A Delsarte–Yudin test of the tensor product of simplices with 3, 3 and 5 vertices as a ground state of exp(−4r²) on S¹⁵

N = 45 classical particles lie on the unit sphere in ℝ¹⁶, and r is the chord between two. The energy E sums exp(−4r²) over all 990 pairs, and E₀ is its minimum. The candidate is the tensor products of unit vectors to the vertices of regular simplices of 3, 3 and 5 points.

Bounds are rounded outwards (lower ones down, upper ones up). Unlike other decimals, differences from a bound (also as percentages) use its printed value.

Inner products multiply. Changing a factor contributes −1/2, −1/2 and −1/4 respectively, in 2, 2 and 4 ways.

With t = x·y = 1 − r²/2, a pair has f(t) = exp(8t − 8). The zonal polynomials of S¹⁵ are P₁ = t, P₂ = (16t² − 1)/15, P₃ = (6t³ − t)/5, P₄ = (120t⁴ − 36t² + 1)/85, … Decimals are calculated from unrounded values, and then rounded.
t | partners n | f | P₂ | P₃ | P₄
−1/2 | 4 | 6.1442×10⁻⁶ | 1/5 | −1/20 | −1/170
−1/4 | 4 | 4.5400×10⁻⁵ | 0 | 1/32 | −5/544
−1/16 | 16 | 0.00020347 | −1/16 | 25/2048 | 83/8192
1/8 | 16 | 0.00091188 | −1/20 | −29/1280 | 239/43520
1/4 | 4 | 0.0024788 | 0 | −1/32 | −5/544
So E/N = ½ Σ n f = 0.013983. The candidate's structure factors S_k = 1 + Σ n P_k are S₁ = 0, S₂ = 0, S₃ = 81/128, S₄ = 10035/8704, so it's a 2-design. Any configuration's S_k are sums of squares, and for h = Σ c_k P_k,
2E/N = 45c₀ − h(1) + Σ n (f − h) + Σ_(k≥1) c_k S_k.
A bound needs h ≤ f and c₁, c₂, … ≥ 0.

In an ideal 3-design, the 44 partners would have Σt = −1, Σt² = 29/16, Σt³ = −1. Gauss quadrature puts them at the roots of 448t² + 240t − 13, that is at −0.5853, 0.0496, with weights 5.01, 38.99. Let h touch f nearby. The divided differences of f at −7/12, −7/12, 1/15, 1/15 are
order 0: 3.1545×10⁻⁶, 3.1545×10⁻⁶, 0.00057183, 0.00057183
order 1: 2.5236×10⁻⁵, 0.00087489, 0.0045746
order 2: 0.0013072, 0.0056919
order 3: 0.0067458
Newton's products expand as
t + 7/12 = 7/12 + P₁
(t + 7/12)² = 29/72 + (7/6) P₁ + (15/16) P₂
(t + 7/12)²(t − 1/15) = 199/4320 + (103/240) P₁ + (33/32) P₂ + (5/6) P₃
So h = 0.00085511 + 0.0044453 P₁ + 0.0081821 P₂ + 0.0056215 P₃. The slack f − h = (t + 7/12)²(t − 1/15)² f⁽⁴⁾(ξ)/24 is nonnegative, like every derivative of f. Hence E₀/N ≥ (45c₀ − h(1))/2 ≈ (45 × 0.00085511 − 0.019104)/2, and
0.00968 ≤ E₀/N ≤ 0.01399.

These bounds differ by 0.00431, which is 31% of the upper bound. Of the slack, 0.9% comes from t = −1/2, 5.9% from t = −1/4, 12.8% from t = −1/16, 7.0% from t = 1/8, 32.0% from t = 1/4 and 41.4% from S₃. The candidate is not a ground state: numerical descent reaches a verified E/N ≤ 0.01120, which is below the candidate's E/N by 0.00278, or 65% of the gap. So 0.00968 ≤ E₀/N ≤ 0.01120.

Lower degrees give 0.0061 (degree 1, contacts at −0.023) and 0.0082 (degree 2, contacts at −1, 0.019).